A donor at the edge of a square quantum well in a magnetic field

An electron between hard walls at z = 0 and 0.5 has H = ½(p + A)² − 1/r, with r measured from z = 0 on the axis, and A = 2.5(−y, x), in effective atomic units. In the continuum, enclose E, the lowest level with L_z = 0, measured from 2π² + 2.5.

Bounds are rounded outwards (lower ones down, upper ones up), with the costs Δ rounded down, and θ and the lowest K up. Percentages come from the printed bounds, and the one after “at most” is rounded up.

With ρ the distance in the plane, 1/r ≤ 1/ρ, and dropping the diamagnetic term gives the two-dimensional level n = 1/2, E ≥ −2 − 2.5, the last term being B(L_z − 1)/2.

Subband n is sin(nπz/0.5). The next six subbands, 2, 3, 4, 5, 6 and 7, cost 3, 8, 15, 24, 35 and 48 times 2π² more than the lowest, or at least Δ = 59.2, 157, 296, 473, 690 and 947. Hydrogen's ground state and the diamagnetic inequality give ⟨1/r⟩ ≤ √(2⟨K⟩) for the whole kinetic energy K. The ratio of that bound to K's excess over the threshold falls as K grows. So in the higher subbands it is greatest at their lowest K, about 81.5, where it's √163/59.2 ≤ θ = 0.22. So 0.78Δ is left after the attraction. Let V(ρ) be the elements of 1/r from the lowest subband, with V₁ the diagonal one. Keeping that subband alone, the planar well of depth V₁ bounds E from above. Completing a square with each higher subband's remaining cost gives the deeper well W = V₁ + ΣV²/(0.78Δ), which bounds it from below. The table shows three of the V. Its W sums five, unrounded, and charges the rest of the variance to the sixth Δ.
ρ | 1/ρ | V₁ | V to 2 | V to 3 | V to 4 | variance of 1/r | W | 0.76/ρ − 0.22 + 3.125ρ²
0.02 | 50.0 | 4.80 | 2.2 | 1.2 | 0.86 | 8.1 | 4.92 | 37.8
0.03 | 33.3 | 4.73 | 2.1 | 1.1 | 0.75 | 6.7 | 4.84 | 25.1
0.05 | 20.0 | 4.56 | 1.9 | 0.86 | 0.54 | 4.7 | 4.64 | 15.0
0.08 | 12.5 | 4.27 | 1.5 | 0.58 | 0.31 | 2.8 | 4.33 | 9.30
0.1 | 10.0 | 4.08 | 1.3 | 0.44 | 0.22 | 2.1 | 4.12 | 7.41
0.2 | 5.00 | 3.21 | 0.67 | 0.088 | 0.038 | 0.46 | 3.22 | 3.71
0.3 | 3.33 | 2.57 | 0.35 | 0.0057 | 0.012 | 0.13 | 2.57 | 2.59
0.5 | 2.00 | 1.78 | 0.12 | −0.012 | 0.0052 | 0.015 | 1.78 | 2.08
0.8 | 1.25 | 1.19 | 0.037 | −0.0059 | 0.0022 | 0.0014 | 1.19 | 2.73
1 | 1.00 | 0.967 | 0.020 | −0.0035 | 0.0013 | 4.2e-4 | 0.967 | 3.67
The last column is proved to exceed W, so E ≥ −2.5 + 0.22 − 0.76²/(2·0.5²) ≥ −3.44. The mean squared separation along z is 0.25·(1/3 − 0.5/π²) ≈ 0.07067, so far out V₁ ≈ 1/ρ − 0.0353/ρ³.

Fine staircases put V₁'s level between −2.0215 and −2.0163, so E ≤ −2.0163. All the V² add up to the variance of 1/r in the lowest subband, so W's sum can stop after a few terms, with the remainder charged to the next Δ:
terms | next Δ | lower | gap/binding | seconds
0 | 59.2 | −2.0278 | 0.57% | 0.4
1 | 157 | −2.0272 | 0.54% | 0.4
2 | 296 | −2.0272 | 0.54% | 0.4
3 | 473 | −2.0272 | 0.54% | 0.4
5 | 947 | −2.0272 | 0.54% | 0.4
So one subband misses at most 0.55% of the binding energy, which is taken at the upper bound. The staircases' own error is 48% of the last gap.

The one-subband state has ⟨ρ⟩ ≈ 0.488 and ⟨V₁⟩ ≈ 2.12, and ⟨V²⟩/Δ is 0.25/59.2 ≈ 0.0042 for 2, 0.026/157 ≈ 1.7e-4 for 3, 0.0093/296 ≈ 3.1e-5 for 4, 0.0033/473 ≈ 7.0e-6 for 5 and 0.0017/690 ≈ 2.5e-6 for 6 (uncertified).

Moving the donor (at the centre only odd n couple):
its z | θ | lower | upper | gap/binding
0.25 | 0.13 | −2.9052 | −2.8852 | 0.69%
0.1875 | 0.22 | −2.8179 | −2.7856 | 1.2%
0.125 | 0.22 | −2.5772 | −2.5413 | 1.4%
0.0625 | 0.22 | −2.2811 | −2.2602 | 0.92%
0 | 0.22 | −2.0272 | −2.0163 | 0.54%
−0.125 | 0.22 | −1.66816 | −1.66209 | 0.37%